The Neumann gap of a polyomino of 21 squares

· A · · · · · ·
· B C · D · · ·
· E F G H · I ·
· · · J K L M N
· O P Q R · · ·
· S · · · · · ·
T U · · · · · ·

With ∂ψ/∂n = 0 on the boundary of these 21 unit squares, the continuum −∇² has λ₁ = 0. Bound λ₂. Refine the bounds with high-order elements.

Bounds are rounded outwards (lower ones down, upper ones up). Widths come from the printed bounds.

Let m be the mean of ψ on a square. Over adjacent pairs, Σ(m − m′)² ≤ ∫|∇ψ|², and the variance within the squares is at most ∫|∇ψ|²/π². Adding the variances between and within them gives 1/λ₂ ≤ 1/a + 1/π², where a is the gap of the squares' graph Laplacian.

Dropping BE, HK and QR leaves a tree. Join every pair of squares by its path. By Cauchy–Schwarz, 21/a is at most the largest total length of the paths through one link.

link | smaller side | sizes | each side's summed distances to it | total length
GJ | ABCDEFGH | 8, 13 | 15, 37 | 8×13 + 13×15 + 8×37 = 595
JQ | OPQSTU | 6, 15 | 15, 39 | 6×15 + 15×15 + 6×39 = 549
PQ | OPSTU | 5, 16 | 10, 54 | 5×16 + 16×10 + 5×54 = 510
JK | IKLMNR | 6, 15 | 10, 44 | 6×15 + 15×10 + 6×44 = 504
FG | ABCEF | 5, 16 | 7, 53 | 5×16 + 16×7 + 5×53 = 457
OP | OSTU | 4, 17 | 6, 70 | 4×17 + 17×6 + 4×70 = 450
KL | ILMN | 4, 17 | 5, 60 | 4×17 + 17×5 + 4×60 = 393
OS | STU | 3, 18 | 3, 87 | 3×18 + 18×3 + 3×87 = 369
LM | IMN | 3, 18 | 2, 77 | 3×18 + 18×2 + 3×77 = 321
CF | ABC | 3, 18 | 3, 70 | 3×18 + 18×3 + 3×70 = 318
SU | TU | 2, 19 | 1, 105 | 2×19 + 19×1 + 2×105 = 267
BC | AB | 2, 19 | 1, 88 | 2×19 + 19×1 + 2×88 = 233
GH | DH | 2, 19 | 1, 62 | 2×19 + 19×1 + 2×62 = 181
TU | T | 1, 20 | 0, 124 | 20 + 124 = 144
AB | A | 1, 20 | 0, 107 | 20 + 107 = 127
IM | I | 1, 20 | 0, 96 | 20 + 96 = 116
MN | N | 1, 20 | 0, 96 | 20 + 96 = 116
DH | D | 1, 20 | 0, 81 | 20 + 81 = 101
EF | E | 1, 20 | 0, 75 | 20 + 75 = 95
KR | R | 1, 20 | 0, 68 | 20 + 68 = 88

So a ≥ 3/85 and λ₂ ≥ 0.0351. The full Laplacian has the diagonal (1, 3, 2, 1, 2, 3, 3, 3, 1, 3, 4, 2, 3, 1, 2, 2, 3, 2, 2, 1, 2). With 0.0716 taken off it, the pivots are 0.928, 1.85, 1.39, 0.928, 1.18, 0.570, 1.17, 1.00, 0.928, 1.35, 0.391, −0.632, 3.43, 0.637, 1.93, 1.41, 3.07, 2.77, 1.17, 0.928, 0.00014. Only L's is negative, so a > 0.0716 and λ₂ ≥ 0.0710. From above, try a bilinear ψ with these corner values:

  · −11 −11   ·   ·   ·   ·   ·   ·
  · −11 −10  −9  −5  −5   ·   ·   ·
  · −10  −9  −8  −5  −5  −7  −6   ·
  · −10  −9  −5  −3  −4  −6  −7  −7
  ·  15  12   3  −1  −3  −6  −7  −7
  ·  17  14   6   1  −1   ·   ·   ·
 24  22  21   ·   ·   ·   ·   ·   ·
 24  23  23   ·   ·   ·   ·   ·   ·

Summed from A to U, ∫|∇ψ|² = (4 + 12 + 12 + 0 + 6 + 60 + 76 + 16 + 4 + 192 + 28 + 40 + 6 + 0 + 78 + 472 + 160 + 48 + 244 + 16 + 16)/6 = 745/3, ∫ψ² = (4162 + 3606 + 2922 + 900 + 3252 + 2190 + 1030 + 658 + 1522 + 168 + 286 + 832 + 1524 + 1764 + 7608 + 2992 + 262 + 60 + 12442 + 19468 + 17830)/36 = 42739/18 and ∫ψ = −2. Without its mean, ψ gives λ₂ ≤ 0.105. On triangles of diameter h, Crouzeix–Raviart elements with Liu's correction, and conforming linear ones, give these lower and upper bounds:

h | edges | lower | upper | width/upper | time
1 | 145 | 0.080 | 0.105 | 24% | 8 ms
1/2 | 542 | 0.0859 | 0.0953 | 9.9% | 20 ms
1/4 | 2092 | 0.0884 | 0.0922 | 4.1% | 30 ms
1/8 | 8216 | 0.0894 | 0.0910 | 1.8% | 0.2 s (also bounding λ₃ to λ₆)

The finest mesh also proves λ₃ ≥ ρ = 0.133. For a normalized trial state u of energy Λ < ρ and a field σ with div σ = −Λu and σ·n = 0 on the walls, let η² = ∫|σ − ∇u|². Lehmann–Goerisch gives 1/λ₂ ≤ 1/Λ + ρη²/(Λ²(ρ − Λ)).

degree | triangles | η² | lower | upper Λ | width/upper | time
2 | 84 | 0.00285 | 0.0837 | 0.0922 | 9.2% | 10 ms
3 | 348, graded | 3.73×10⁻⁵ | 0.09009 | 0.090215 | 0.14% | 30 ms
4 | 612, graded | 1.03×10⁻⁶ | 0.0901850 | 0.09018822 | 0.0036% | 0.1 s